Stability against breakup of a negative biexciton with hole mass 1 and electron masses 2, 2 and 1.5

Five point charges move in continuous three-dimensional space, with H = Σ pᵢ²/2mᵢ + Σᵢ<ⱼ qᵢqⱼ/rᵢⱼ and ħ = 1. Particles 1 to 5 have charges −1, −1, −1, +1, +1 and masses 2, 2, 1.5, 1, 1. E is the bottom of the spectrum, at zero total momentum, with identical particles symmetric in space. Labels such as 14 name groups of particles. Is there a bound state, and by how much?

All bounds are rounded outwards (lower ones down, upper ones up). Percentages come from the printed numbers and, except the first trial function's, are rounded down.

By the HVZ theorem the continuum starts at the lowest breakup into two fragments. A trial energy proves binding only against lower bounds on those. A fragment with no attraction counts as 0, and a pair with attraction −g/r and ν = 1/mᵢ + 1/mⱼ has −g²/(2ν). Triples are bounded below by a verified local energy (Barta) or by their pairs, and quadruples by a splitting into triples or by H₂'s clamped-nuclei curve. Upper bounds come from Gaussians or from their own breakups. Rounded outwards:
14, 15, 24, 25: g = 1, ν = 1.5, energy [−0.33334, −0.33333]
34, 35: g = 1, ν = 5/3, energy −0.3
124, 125: [−0.35441, −0.35268], at least 5.8% below its pair 14
134, 135, 234, 235: [−0.34054, −0.33828], at least 1.4% below its pair 14
145, 245: [−0.35044, −0.34837], at least 4.5% below its pair 14
345: [−0.31559, −0.31367], at least 4.5% below its pair 34
1234, 1235: [−0.48980, −0.35268]
1245: [−0.76020, −0.69142]
1345, 2345: [−0.72898, −0.65565]

The breakups, up to symmetry, are:
fragments | their charges | energy
1245 + 3 | 0, −1 | [−0.76020, −0.69142]
134 + 25 | −1, 0 | [−0.67388, −0.67161]
1345 + 2 | 0, −1 | [−0.72898, −0.65565]
124 + 35 | −1, 0 | [−0.65441, −0.65268]
1234 + 5 | −2, +1 | [−0.48980, −0.35268]
145 + 23 | +1, −2 | [−0.35044, −0.34837]
345 + 12 | +1, −2 | [−0.31559, −0.31367]
123 + 45 | −3, +2 | 0
The threshold is in [−0.76020, −0.69142].

A first trial function is exp(−Σ aᵢⱼrᵢⱼ²), with a₁₄ = a₁₅ = a₂₄ = a₂₅ = 0.054, a₃₄ = a₃₅ = 6.9×10⁻⁴ and the rest zero. Its kinetic energy is (3/2)Σaν ≈ (3/2)(4 × 0.054 × 1.5 + 2 × 6.9×10⁻⁴ × 5/3) ≈ 0.489. Each ⟨1/r⟩ is √(8/(πΩ)), where Ω is the pair's resistance in a network of conductances aᵢⱼ: Ω₁₂ = 18.52, Ω₁₃ = Ω₂₃ = 733.9, Ω₁₄ = Ω₁₅ = Ω₂₄ = Ω₂₅ = 13.86, Ω₃₄ = Ω₃₅ = 729.2, Ω₄₅ = 18.40. The potential energy is 0.3708 + 2 × 0.05890 − 4 × 0.4286 − 2 × 0.05909 + 0.3720 ≈ −0.972. The total, about −0.483, is 36% short of −0.76020.

Sums of such Gaussians, symmetrized and with every aᵢⱼ locally optimized as a random search adds terms, under a growing cap on their widths, give in ball arithmetic the upper bounds U. Margins are relative, and rounded down.
Gaussians | U | margin below −0.76020 | below −0.69142 (no proof) | seconds
1 | −0.608 | −20.1% | −12.1% | 0.1
4 | −0.667 | −12.3% | −3.54% | 0.4
12 | −0.707 | −7.00% | 2.25% | 1.3
35 | −0.72010 | −5.28% | 4.14% | 3.6
100 | −0.72300 | −4.90% | 4.56% | 10
300 | −0.72350 | −4.83% | 4.63% | 53

The best U is 0.032 below the fragments' own upper bound, but two upper bounds prove nothing. Binding stays unproved until 1245 + 3 and 1345 + 2 can be shown to lie above −0.72350. A separate splitting of H into triples gives E ≥ −1.1222, so the binding energy is at most 0.431.

In the last trial state (⟨1/r⟩ is rounded so as to raise the energy, and ⟨r⟩ is uncertified):
pairs | qᵢqⱼ | ⟨1/r⟩ | ⟨r⟩ | ⟨r⟩ of the pair alone
12 | +1 | 0.27787 | 4.55 | –
13, 23 | +1 | 0.24411 | 5.21 | –
14, 15, 24, 25 | −1 | 0.44738 | 3.57 | 2.25
34, 35 | −1 | 0.36312 | 4.37 | 2.50
45 | +1 | 0.30272 | 4.29 | –